Rydberg blockade on a king's graph with vacancies (14 atoms), at detuning Δ = 3

14 atoms sit on a square grid of spacing 1 (dots are empty):
  1  .  2  .
  3  4  5  6
  7  8  9 10
 11 12 13 14
A radius of 1.6 blockades 34 pairs. No such pair may be doubly excited. In units of half the Rabi frequency, H = −Σ σˣᵢ − Δk on the allowed configurations, where k counts excited atoms and Δ = 3. Bound the lowest energy E₀.

Bounds, including those on Hψ/ψ, ⟨k⟩ and the cliques' levels, are rounded outwards (lower ones down, upper ones up). Widths come from the printed bounds.

Keeping the blockade only inside the cliques {1,3,4}, {2,5,6}, {7,8,11,12}, {9,10,13,14} enlarges the space, which can only lower the energy. Each clique is then a superatom whose drive grows as √size, with lowest level −(3 + √(9 + 4×4))/2 = −4 and −(3 + √(9 + 4×3))/2 > −3.792, so E₀ ≥ −2×4 − 2×3.792 = −15.584.

Off-diagonal elements are ≤ 0, so E₀ ≥ min Hψ/ψ for any ψ > 0 (Barta). The N(k) configurations with k excitations leave at most F(k) atoms free to be excited. Take ψ = 1ᵏ. Then Hψ/ψ (last column) is lowest for an excited set that leaves the most free:
k | N | such a set | its free atoms | F | −k − 3k − F ≥
0 | 1 | {} | {1…14} | 14 | −14
1 | 14 | {1} | {2,5…14} | 11 | −15
2 | 57 | {1,2} | {7…14} | 8 | −16
3 | 83 | {1,2,7} | {9,10,13,14} | 4 | −16
4 | 38 | {1,2,7,9} | {} | 0 | −16
So this ψ gives E₀ ≥ −16.00. From above, ψ = 1.7ᵏ weights the rows by N×2.89ᵏ ≈ 1, 40.5, 476, 2003, 2651. The unrounded weights give ⟨k⟩ ≥ 3.404, so E₀ ≤ −(3 + 2/1.7)⟨k⟩ ≤ −14.21.

Now let ψ be any function of k. Barta gives E₀ ≥ −15.98 if every ratio r(k) = ψ(k+1)/ψ(k) has F(k)r(k) ≤ 15.98 − 3k − k/r(k−1). Rounding each down:
  r(0) = 15.98/14 → 1.141
  r(1) = (15.98 − 3 − 1/1.141)/11 → 1.1
  r(2) = (15.98 − 6 − 2/1.1)/8 → 1.02
  r(3) = (15.98 − 9 − 3/1.02)/4 → 1.009
and finally 15.98 − 12 − 4/1.009 ≈ 0.016 ≥ 0. This is a tridiagonal eigenproblem with squared off-diagonals (k+1)F(k) = 14, 22, 24, 16. Rayleigh's upper bound replaces F(k) by its mean (k+1)N(k+1)/N(k), giving 14, 2²×57/14 ≈ 16.3, 3²×83/57 ≈ 13.1, 4²×38/83 ≈ 7.33.

Or each excited atom brings its own factor:
atoms | neighbours | factor | true occupation ≈
1 | 1: {3,4} | 1.41 | 0.68
2 | 2: {4,5,6} | 1.41 | 0.50
11 | 11: {7,8,12} | 1.1 | 0.44
14 | 14: {9,10,13} | 1.1 | 0.51
3 | 3: {1,4,7,8} | 1.15 | 0.17
6 | 6: {2,5,9,10} | 1.15 | 0.22
7 | 7: {3,4,8,11,12} | 0.93 | 0.18
10 | 10: {5,6,9,13,14} | 0.93 | 0.11
12 | 12: {7,8,9,11,13} | 1.1 | 0.15
13 | 13: {8,9,10,12,14} | 1.1 | 0.16
5 | 5: {2,4,6,8,9,10} | 1.15 | 0.13
4 | 4: {1,2,3,5,7,8,9} | 1.15 | 0.02
8 | 8: {3,4,5,7,9,11,12,13} | 0.93 | 0.05
9 | 9: {4,5,6,8,10,12,13,14} | 0.93 | 0.05
Of the 193 configurations, none is worse than the first of these three:
  {1,2,8,10} excited, none free: −12 − 2/1.41 − 2/0.93 ≥ −15.569
  {1,2,7,10} excited, none free: −12 − 2/1.41 − 2/0.93 ≥ −15.569
  {1,2,7,9} excited, none free: −12 − 2/1.41 − 2/0.93 ≥ −15.569
So E₀ ≥ −15.569, against −16.00 with one factor.

Barta's and Rayleigh's bounds, each optimized separately, with parameters counted after symmetry and widths relative to the 2.6927 that driving provably gains below −12:
  ψ(k), from the two tridiagonal eigenvalues (4 parameters): [−15.9720, −14.2401], 64%
  a factor per excited atom (14 parameters): [−15.5579, −14.6004], 36%
  × a function of k (17 parameters): [−15.4633, −14.6032], 32%
  × a factor per free atom (28 parameters, 0.1 s): [−14.8710, −14.6871], 6.8%
  × pair factors at distance 2 in the blockade graph (59 parameters, 0.1 s): [−14.8061, −14.6893], 4.3%
  eigenvector (all 193 configurations): [−14.6928, −14.6927]

Eigenvectors also give E₀ ≥ −13.8599 at Δ = 2.75 and −15.542 at 3.25. By concavity in Δ, the ground state's ⟨k⟩ lies between 4(14.6927 − 13.8599) = 3.3312 and 4(15.542 − 14.6927) = 3.3972. So a measurement finds one of the 38 maximum independent sets with probability ≥ ⟨k⟩ − 3 ≥ 0.3312 (numerically 0.50).